When does the tail 1/r³ + 4/r⁶ outside a hard core first bind in the s wave? Pointwise and averaged bounds

Take H = −∇² − g v(r) (ħ = 1, mass ½) in the continuum in three dimensions, with v(r) = 1/r³ + 4/r⁶ outside a hard core at r = 1, where the wavefunction vanishes. Bound states with ℓ = 0 appear at g = g₁, g₂, …. Write the radial function at zero energy as f/r, and bound g₁ by iterating from f₀ = 1 − 1/r. Compare the start 1 − 1/r⁴, and the case of ℓ = 1.

Bounds are rounded outwards (lower ones down, upper ones up), and Temple's parameter ρ is rounded down. Errors and gaps come from the printed numbers.

Let h = Gf be the bounded solution of −h″ = v f with h(1) = 0. G has a positive kernel and eigenvalues 1/gⱼ, so g₁ lies between the extremes of f/Gf for any positive f (Collatz–Wielandt). Put fₙ₊₁ = Gfₙ.

v f₀ = 1/r³ − 1/r⁴ + 4/r⁶ − 4/r⁷
f₁ = 2/5 − 1/(2r) + 1/(6r²) − 1/(5r⁴) + 2/(15r⁵)
f₀/f₁ has its minimum 1/(2/5) = 5/2 = 2.5 at r = ∞, and has its maximum, from the slopes, 1/(3/10) = 10/3 ≈ 3.3333 at r = 1.
v f₁ = 2/(5r³) − 1/(2r⁴) + 1/(6r⁵) + 8/(5r⁶) − 11/(5r⁷) + 4/(5r⁸) − 4/(5r¹⁰) + 8/(15r¹¹)
f₂ = 5711/37800 − 1/(5r) + 1/(12r²) − 1/(72r³) − 2/(25r⁴) + 11/(150r⁵) − 2/(105r⁶) + 1/(90r⁸) − 4/(675r⁹)
f₁/f₂ has its minimum (2/5)/(5711/37800) = 15120/5711 ≈ 2.6475 at r = ∞, and has its maximum, from the slopes, (3/10)/(1349/12600) = 3780/1349 ≈ 2.8021 at r = 1. Indeed f₁ − (15120/5711)f₂ = z(1 − z)(5055 − 4190z + 2110z² + 4132z³ − 6288z⁴ + 2352z⁵ + 2352z⁶ − 2688z⁷)/171330 ≥ 0, with z = 1/r. Then f₃ and f₄ are found in the same way, but not written out.

G is symmetric, so aᵢ₊ⱼ = ∫₁^∞ v fᵢ fⱼ dr depends only on i + j, and each aₖ/aₖ₊₁ is a Rayleigh quotient above g₁.
a₀ = 1/2 − 2/3 + 1/4 + 4/5 − 4/3 + 4/7 = 17/140 ≈ 0.1214286
a₁ = 1/5 − 3/10 + 1/6 + 43/150 − 19/30 + 3/7 − 1/10 − 4/45 + 2/15 − 8/165 = 1543/34650 ≈ 0.04453102, a₀/a₁ = 8415/3086 ≈ 2.726831
a₂ = 2652509/162162000 ≈ 0.01635716, a₁/a₂ = 7221240/2652509 ≈ 2.722419
a₃ ≈ 0.0060111968, a₂/a₃ ≈ 2.721115
a₄ ≈ 0.0022094245, a₃/a₄ ≈ 2.720707

Temple's inequality needs a number ρ ≤ g₂. Here Tr G = ∫₁^∞ r v (1 − 1/r) dr = 7/10 = 0.7, so g₁ ≤ a₁/a₂ ≤ 2.723 gives g₂ ≥ 1/(7/10 − 1/2.723) ≥ 3. Likewise Tr G² = 139/900 ≈ 0.15444 gives g₂ ≥ 7.14. With ρ = 7.14, g₁ ≥ (ρaₖ₊₁ − aₖ)/(ρaₖ₊₂ − aₖ₊₁) if the numerator is positive, and k = 0 gives about 0.196523/0.0722591. The row for fₙ gives the extremes of fₙ₋₁/fₙ, and then Temple's lower and Rayleigh's upper bound from the unrounded moments up to a₂ₙ, each pair with its relative gap.

iterate | least ratio | greatest | gap/g₁ | Temple | Rayleigh | gap/g₁
f₁ | 2.50 | 3.34 | 31% | 2.71969 | 2.7225 | 0.10%
f₂ | 2.647 | 2.803 | 5.7% | 2.720456 | 2.72071 | 0.0093%
f₃ | 2.696 | 2.742 | 1.7% | 2.7205101 | 2.720536 | 0.00095%
f₄ | 2.7123 | 2.7269 | 0.54% | 2.72051549 | 2.7205182 | 0.00010%

A validated node count gives 2.72051610 < g₁ < 2.72051611, and g₂ ≈ 8.455. Measured from the middle of that interval, the last step divided the least ratio's error by 3.0 and Rayleigh's by 9.5.

Starting instead from f₀ = 1 − 1/r⁴:
v f₀ = 1/r³ + 4/r⁶ − 1/r⁷ − 4/r¹⁰
f₁ = 11/18 − 1/(2r) − 1/(5r⁴) + 1/(30r⁵) + 1/(18r⁸)
f₀/f₁ has its minimum 1/(11/18) = 18/11 ≈ 1.6364 at r = ∞, and has its maximum, from the slopes, 4/(31/45) = 180/31 ≈ 5.8065 at r = 1. Indeed f₀ − (18/11)f₁ = z(1 − z)(45 + 45z + 45z² + 8z³ + 5z⁴ + 5z⁵ + 5z⁶)/55 ≥ 0, with z = 1/r.
v f₁ = 11/(18r³) − 1/(2r⁴) + 22/(9r⁶) − 11/(5r⁷) + 1/(30r⁸) − 4/(5r¹⁰) + 17/(90r¹¹) + 2/(9r¹⁴)
f₂ = 48707/184275 − 11/(36r) + 1/(12r²) − 11/(90r⁴) + 11/(150r⁵) − 1/(1260r⁶) + 1/(90r⁸) − 17/(8100r⁹) − 1/(702r¹²)
f₁/f₂ has its minimum (11/18)/(48707/184275) = 225225/97414 ≈ 2.3120 at r = ∞, and has its maximum, from the slopes, (31/45)/(969/4550) = 28210/8721 ≈ 3.2347 at r = 1.
a₀ = 1/2 + 4/5 − 1/3 − 8/9 + 1/10 + 4/13 = 284/585 ≈ 0.4854701
a₁ = 1122571/6891885 ≈ 0.1628830, a₀/a₁ = 3345804/1122571 ≈ 2.980483
a₂ ≈ 0.05820458, a₁/a₂ ≈ 2.798457
So a₁/a₂ gives g₁ ≤ 2.799, an error of 2.9% instead of 0.073%, and f₁/f₂ lies between 2.31 and 3.24, a gap of 34% instead of 5.7%.

For ℓ = 1, the radial function is f/r², −h″ + 2h′/r = v f with h(1) = 0, and aᵢ₊ⱼ = ∫₁^∞ v fᵢ fⱼ dr/r². From f₀ = 1 − 1/r:
v f₀ = 1/r³ − 1/r⁴ + 4/r⁶ − 4/r⁷
f₁ = 27/140 − 1/(4r) + 1/(10r²) − 1/(7r⁴) + 1/(10r⁵)
f₀/f₁ has its minimum 1/(27/140) = 140/27 ≈ 5.1852 at r = ∞, and has its maximum, from the slopes, 1/(17/140) = 140/17 ≈ 8.2353 at r = 1.
v f₁ = 27/(140r³) − 1/(4r⁴) + 1/(10r⁵) + 27/(35r⁶) − 8/(7r⁷) + 1/(2r⁸) − 4/(7r¹⁰) + 2/(5r¹¹)
f₂ = 39839/1164240 − 27/(560r) + 1/(40r²) − 1/(180r³) − 27/(980r⁴) + 1/(35r⁵) − 1/(108r⁶) + 1/(154r⁸) − 1/(270r⁹)
f₁/f₂ has its minimum (27/140)/(39839/1164240) = 224532/39839 ≈ 5.6360 at r = ∞, and has its maximum, from the slopes, (17/140)/(7439/388080) = 47124/7439 ≈ 6.3347 at r = 1. Indeed f₁ − (224532/39839)f₂ = z(1 − z)(8659 − 7635z + 4839z² + 9787z³ − 14526z⁴ + 6264z⁵ + 6264z⁶ − 8316z⁷)/398390 ≥ 0, with z = 1/r.
a₀ = 1/4 − 2/5 + 1/6 + 4/7 − 1 + 4/9 = 41/1260 ≈ 0.03253968
a₁ = 27/560 − 31/350 + 7/120 + 47/490 − 67/280 + 23/126 − 1/20 − 4/77 + 17/210 − 2/65 = 135803/25225200 ≈ 0.005383624, a₀/a₁ = 820820/135803 ≈ 6.044196
a₂ ≈ 0.00089444644, a₁/a₂ = 64642228/10739793 ≈ 6.018945
a₃ ≈ 0.00014880268, a₂/a₃ ≈ 6.010957
a₄ ≈ 0.000024766776, a₃/a₄ ≈ 6.008157
Tr G² = 295/8624 ≈ 0.034207 and g₁ ≤ a₁/a₂ ≤ 6.019 allow ρ = 12.3. Temple's quotient at f₂ is about 0.000935827/0.000155829, so the moments give 6.0054 ≤ g₁ ≤ 6.0082, while f₁/f₂ lies between 5.63 and 6.34. These gaps are 0.047% and 12% of the node count's g₁ ≈ 6.007.